Is there a gap in a chain of 4 species with biased exchange?

Each site of an infinite chain has the states |0⟩, |1⟩, |2⟩, |3⟩, and H = Σhᵢ, where hᵢ acts on 2 consecutive sites as P₁ + P₂ + 2P₃ + P₄ + 3P₅ + P₆ + (1/2)P₇, with orthogonal projectors on
P₁: |01⟩ − 2|10⟩
P₂: |02⟩ − 2|20⟩
P₃: |03⟩ − 4|30⟩
P₄: |12⟩ − 2|21⟩
P₅: |13⟩ − 2|31⟩
P₆: |23⟩ − 2|32⟩
P₇: the span of |11⟩, |22⟩, |33⟩
Bound Δ, the infimum of the positive spectrum over all finite defects and domain walls between zero-energy states.

All bounds are rounded outwards (lower ones down, upper ones up). The percentage width comes from the printed bounds, as does the percentage after “at least”, which is rounded down.

The moves conserve the counts N(1), N(2) and N(3). Up to period 3, the repeating pattern on which no term acts is 0.

Upper bounds. H maps a finite defect in such patterns only to other shapes and positions of it, and any positive level among these is at least Δ (z is the Bloch phase per step, tried at ±1). A search of hundreds of defects for low levels gave these examples:
- …000 3 000… only hops, in steps of 1. On it 17H = 34 − 8z − 8z⁻¹. At z = 1 this is 18/17.
- …000 1 000… only hops, in steps of 1. On it 5H = 5 − 2z − 2z⁻¹. At z = 1 this is 1/5.

On 3 sites, h₁+h₂ splits the strings on which it acts into connected classes. Those with the lowest nonzero levels are:
001 010 100 (and 1 more with this spectrum): [[1,−2,0], [−2,5,−2], [0,−2,4]]/5, eigenvalues 0, 3/5, 7/5
011 101 110 (and 5 more with this spectrum): [[7,−4,0], [−4,10,−4], [0,−4,13]]/10, characteristic polynomial (x − 1)(100x² − 200x + 59), eigenvalues (10 − √41)/10, 1, (10 + √41)/10
012 021 102 120 201 210: [[2,−2,−2,0,0,0], [−2,5,0,0,−2,0], [−2,0,5,−2,0,0], [0,0,−2,5,0,−2], [0,−2,0,0,5,−2], [0,0,0,−2,−2,8]]/5, eigenvalues 0, 3/5 (×2), 7/5 (×2), 2
033 303 330: [[21,−16,0], [−16,68,−16], [0,−16,81]]/34, characteristic polynomial 1156x³ − 5780x² + 8125x − 2634, eigenvalues 0.462, 1.80, 2.73
113 131 311 (and 1 more with this spectrum): [[11,−12,0], [−12,30,−12], [0,−12,29]]/10, characteristic polynomial 100x³ − 700x² + 1231x − 381, eigenvalues 0.392, 2.21, 4.40
123 132 213 231 312 321: [[2,−2,−2,0,0,0], [−2,7,0,0,−6,0], [−2,0,7,−6,0,0], [0,0,−6,13,0,−2], [0,−6,0,0,13,−2], [0,0,0,−2,−2,8]]/5, characteristic polynomial x(5x² − 20x + 11)(25x³ − 150x² + 255x − 126), eigenvalues 0, (10 − 3√5)/5, 0.895, 1.61, (10 + 3√5)/5, …

A short certificate, checked exactly, is M = {h₁,h₂} + ΣᵢΣ_P aᵢ(P) g(P) Pᵢ ≥ 0, where h = Σg(P) P:
projector | g | a₁, a₂ | g − Σa
P₁ | 1 | 0.6, 0.28 | 0.12
P₂ | 1 | 0.5, 0.38 | 0.12
P₃ | 2 | 1, 0.88 | 0.12
P₄, P₆ | 1 | 0.44, 0.44 | 0.12
P₅ | 3 | 1.45, 1.43 | 0.12
P₇ | 1/2 | 0.19, 0.19 | 0.12
The anticommutators have total weight 1 at distance 1, as in H², and farther terms commute and have products ≥ 0. So the translates of M add up to at most H² − 0.12H, and Δ ≥ 0.12.

Lower bounds. Let εₘ be the least nonzero level of m consecutive terms with open ends. Terms more than 1 apart commute, so their products are ≥ 0, and ‖h‖ ≤ 3. Squaring the block and adding its translates, as Knabe did, then gives Δ ≥ (mεₘ − 3)/(m − 1), which no length below makes positive. More flexibly, a semidefinite program makes Σᵢⱼhᵢhⱼ/(m − |i − j|) − γΣhᵢ/m + Y⊗1 − 1⊗Y ≥ 0 on the block, where Y acts on the excited states of m − 1 terms, within each class of strings that they connect. Over all translates Y cancels and only distant products are missing, so H² ≥ γH and Δ ≥ γ.
m | largest matrix | εₘ ≥ | in the class of | unknowns in Y | γ | seconds
2 | 6 | 0.3596 | 011 | 9 | 0.149 | 0.06
3 | 24 | 0.2760 | 0112 | 126 | 0.199993 | 0.4
4 | 60 | 0.2421 | 00112 | – | not run | 0.05
5 | 180 | 0.2255 | 000112 | – | not run | 0.3

What mattered at m = 3. Each version of that inequality is limited by a worst block state (uncertified), whose products at distance 0, 1, … add up to about the best γ, in units of its energy. With Y = 0 it has 20, 60, 20% of its energy on successive terms, whereas Y forces equal shares.
version | % of its energy in the leading parts of h | products by distance | γ
Y = 0 | P₇: 71, P₄: 14, P₆: 14, P₅: 1 | 0.6690, −0.5697, 0.0001 | 0.0994
no products beyond distance 1 | P₁: 58, P₇: 35, P₄: 4, P₆: 1, the rest: 2 | 0.846, −0.653 | 0.1934
full | P₁: 92, P₂: 6, P₇: 2, the rest: <1 | 0.993, −0.793, 0.0001 | 0.199993

So 0.199993 ≤ Δ ≤ 1/5, a width of 0.0035% of the upper bound. The level ε₅ exceeds Δ by at least 12%.